Bounds on the magnetization curve of the mixed-spin (3/2, 1/2) Heisenberg antiferromagnet on the three-dimensional Lieb lattice

Spins 3/2 (A sites) and 1/2 (B sites) sit on the infinite three-dimensional Lieb lattice (a simple cubic lattice with an extra site on every bond). Its 3D cell has four sites (A, B1 to B3), and B1(0,1,0) is B1 shifted by (0,1,0) cells. Each cell's six bonds are equivalent, with J = 1: A–B1, A–B1(0,1,0), A–B2, A–B2(0,0,1), A–B3, A–B3(−1,0,0).
H = Σ J Sᵢ·Sⱼ − h Σ Sᶻᵢ counts each bond once, with ħ = 1. Bound the ground-state energy per site e at every h ≥ 0, and the field h* at which all spins become polarized.

Decimal bounds and ranges are rounded outwards (lower ends down, upper ends up). Gaps come from the rounded bounds.

Let c be the mean of ⟨S·S⟩ over the bonds, and m that of ⟨Sᶻ⟩, which by site letter is m = (1/4)m(A) + (3/4)m(B). Then e = (3/2)c − hm. A piece with total spin T has Tᶻ ≤ T, so any rising line under its levels, plotted against T, is an operator inequality in Tᶻ. Averaged over the piece's symmetry copies, it holds for these means in any state. S₁, S₂, … are a piece's spins as listed, and a sum of spins shares its letter with its quantum number.

The bond B1–A has levels −5/4, 3/4 at T = 1, 2, so c ≥ max[−5/4, 2m(A) + 2m(B) − 13/4].
(a) On the two-arm star {B1, A, A(0,−1,0)}, K = S₂+S₃ and T = S₁+K give S₁·K = (1/2)T(T+1) − (1/2)K(K+1) − 3/8. Its lowest level for each T is −1, −3/2, −2, 3/2 at T = 1/2, 3/2, 5/2, 7/2, and Tᶻ averages to 2m(A) + m(B). So
  2c ≥ max[−2, 7m(A) + (7/2)m(B) − 43/4].

Minimizing e under these, with c ≤ 3/4, |m(A)| ≤ 3/2 and |m(B)| ≤ 1/2, gives a broken line:
h | optimal c | optimal m(A), m(B) | e ≥
0 to 12 | −1 | 5/8, 1/2 | −3/2 − (17/32)h
above 12 | 3/4 | 3/2, 1/2 | 9/8 − (3/4)h
As e is concave in h, and its slope is at least −3/4, only the corners need proof, each by a positive combination of the inequalities:
  h = 0: e = (3/2)c ≥ −3/2
  h = 12: e = 6(−m(B)) + (3/2)(c − 2m(A) − 2m(B)) ≥ −3 − 39/8 = −63/8

Trial states give upper bounds. In the cone state the spins have azimuth 0° at A, 180° at B1, 180° at B2, 180° at B3 in every cell, and one polar angle θ. So e ≤ −(9/8) sin²θ + (9/8) cos²θ − (3/4)h cos θ, which is least at cos θ = (1/6)h, up to 1.
State 1 has A down and the rest up: c = −3/4 and m = 0, so e ≤ −9/8.
State 2 has all spins up: c = 3/4 and m = 3/4, so e ≤ 9/8 − (3/4)h.

The pieces are added one at a time below. Gaps are relative to 1.125, the size of the trial energy at h = 0. The last column is what the inequalities allow once e is at most the trial energy, before that is rounded.
h | e ≥ from bonds | with (a) | e ≤ | gap | m over its saturated value
0 | −1.875 | −1.500 | −1.125 (state 1) | 33% | ≤ 0.75
2 | −2.875 | −2.563 | −1.375 (cone) | 106% | ≤ 0.87
4 | −3.875 | −3.625 | −2.125 (cone) | 133% | 0.20 to 0.96
6 | −4.875 | −4.688 | −3.375 (state 2) | 117% | 0.41 to 1.00
8 | −5.875 | −5.750 | −4.875 (state 2) | 78% | 0.56 to 1.00
10 | −6.875 | −6.813 | −6.375 (state 2) | 39% | 0.65 to 1.00

Above h = 12 the lower bound equals the polarized state's energy, so h* ≤ 12. The cone is lower than that state up to h = 6. So 6.000 ≤ h* ≤ 12.000.